Proving the ground-state spin of a seven-site cluster with 14 bonds as a site energy varies

The seven sites have one orbital each, and the 14 bonds are 1–2–…–7, 1–6, 1–7, 2–7, 3–5, 3–6, 4–6, 4–7 and 5–7. The Hamiltonian is H = −t Σ hᵢⱼ + U Σ nᵢ↑nᵢ↓, where hᵢⱼ = Σσ (c†ᵢσ cⱼσ + h.c.) hops along a bond. Here t = −1 and U = 4, so energies are in units of |t|.

Let H(λ) be this Hamiltonian with the energy of sites 4 and 5 lowered by λ. E(S) is the finite model's lowest energy with four electrons and total spin S. Which spin is lowest at each point of 0 ≤ λ ≤ 6?

Lower bounds are rounded down, intervals where the spin is proved are rounded inwards, and those that contain a crossing outwards. Percentages come from the printed intervals.

Values on a grid prove nothing in between, but each E is a minimum of functions linear in λ, and so is concave. It therefore lies above the chord through any two lower bounds, between their points, and below the straight line ⟨H(λ)⟩ of any one trial state, whose slope is that state's occupation of the shifted sites, with a minus sign. The lower bounds below come from verified Cholesky factorizations (the numbers of multiplets are 196 for S = 0 and 210 for S = 1; 0.4 s in all), and the lines from the lowest state at each point, rounded upwards.

λ | E(0) ≥ | line above E(0) | E(1) ≥ | line above E(1) | other spins ≥
0 | −6.5648 | −6.5647 − 0.865λ | −6.4767 | −6.4766 − 1.3687λ | −5.5179
0.2 | −6.7462 | −6.556 − 0.9506λ | −6.7539 | −6.473 − 1.4039λ | −5.8027
1 | −7.6766 | −6.2839 − 1.3926λ | −7.9361 | −6.3837 − 1.5523λ | −6.9978
2 | −9.3578 | −5.6823 − 1.8377λ | −9.5796 | −6.1142 − 1.7326λ | −8.6118
3.2 | −11.6820 | −5.1762 − 2.033λ | −11.7853 | −5.559 − 1.9456λ | −10.6899
4 | −13.3594 | −4.716 − 2.1608λ | −13.4025 | −5.0083 − 2.0985λ | −12.1362
4.115 | −13.6425 | −2.924 − 2.6047λ | −13.6451 | −4.9172 − 2.1209λ | −12.3471
4.15 | −13.7343 | −2.7715 − 2.6416λ | −13.7194 | −4.8889 − 2.1278λ | −12.4115
4.5 | −14.7075 | −1.7173 − 2.8866λ | −14.4883 | −3.0682 − 2.5377λ | −13.0579
6 | −19.3912 | 0.4457 − 3.3061λ | −18.4614 | −2.0282 − 2.7388λ | −15.8806

The lines above E(0) from λ = 4.5 and 6 meet at λ ≈ 5.15614, at a height of −16.6010. The nearest rival chord, under E(1), is at −16.2262 there and clears both ends too, so S = 0 on that whole interval. Between λ = 4.5 and 4.15, the chord under E(1) minus the line −1.7173 − 2.8866λ above E(0) goes from 0.2187 to −0.02271, which gives S = 0 from 4.5 down to 4.183. Between λ = 0.2 and 0, the chord under E(0) minus the line −6.473 − 1.4039λ above E(1) goes from 0.00758 to −0.0918, which gives S = 1 from 0.2 down to 0.1848. The points were chosen one at a time, each near the middle of a long stretch that was still open. Using every interval's chords and the lines from its two ends, they decide this much:

point added | proved | share of the range left open
0 and 6 | S = 0 on (0, 0.07) and (5.29, 6) | 87%
2 | S = 0 on (0, 0.12) and (5.15, 6); S = 1 on (1.35, 2.28) | 68%
4 | S = 0 on (0, 0.12) and (4.81, 6); S = 1 on (1.35, 2.82) and (3.57, 4.04) | 46%
1 | S = 0 on (0, 0.14) and (4.81, 6); S = 1 on (0.35, 2.82) and (3.57, 4.04) | 29%
4.5 | S = 0 on (0, 0.14) and (4.2, 6); S = 1 on (0.35, 2.82) and (3.57, 4.07) | 18%
3.2 | S = 0 on (0, 0.14) and (4.2, 6); S = 1 on (0.35, 4.07) | 5.7%
0.2 | S = 0 on (0, 0.18) and (4.2, 6); S = 1 on (0.19, 4.07) | 2.3%
4.15 | S = 0 on (0, 0.182) and (4.123, 6); S = 1 on (0.185, 4.109) | 0.28%
4.115 | S = 0 on (0, 0.1821) and (4.1208, 6); S = 1 on (0.1848, 4.1196) | 0.065%

The singlet and the triplet cross somewhere in 0.1821 ≤ λ ≤ 0.1848. At λ = 0.2 their lines' slopes are −0.9506 and −1.4039, so raising λ favours the triplet. The triplet and the singlet cross somewhere in 4.1196 ≤ λ ≤ 4.1208. At λ = 4.115 their lines' slopes are −2.1209 and −2.6047, so raising λ favours the singlet.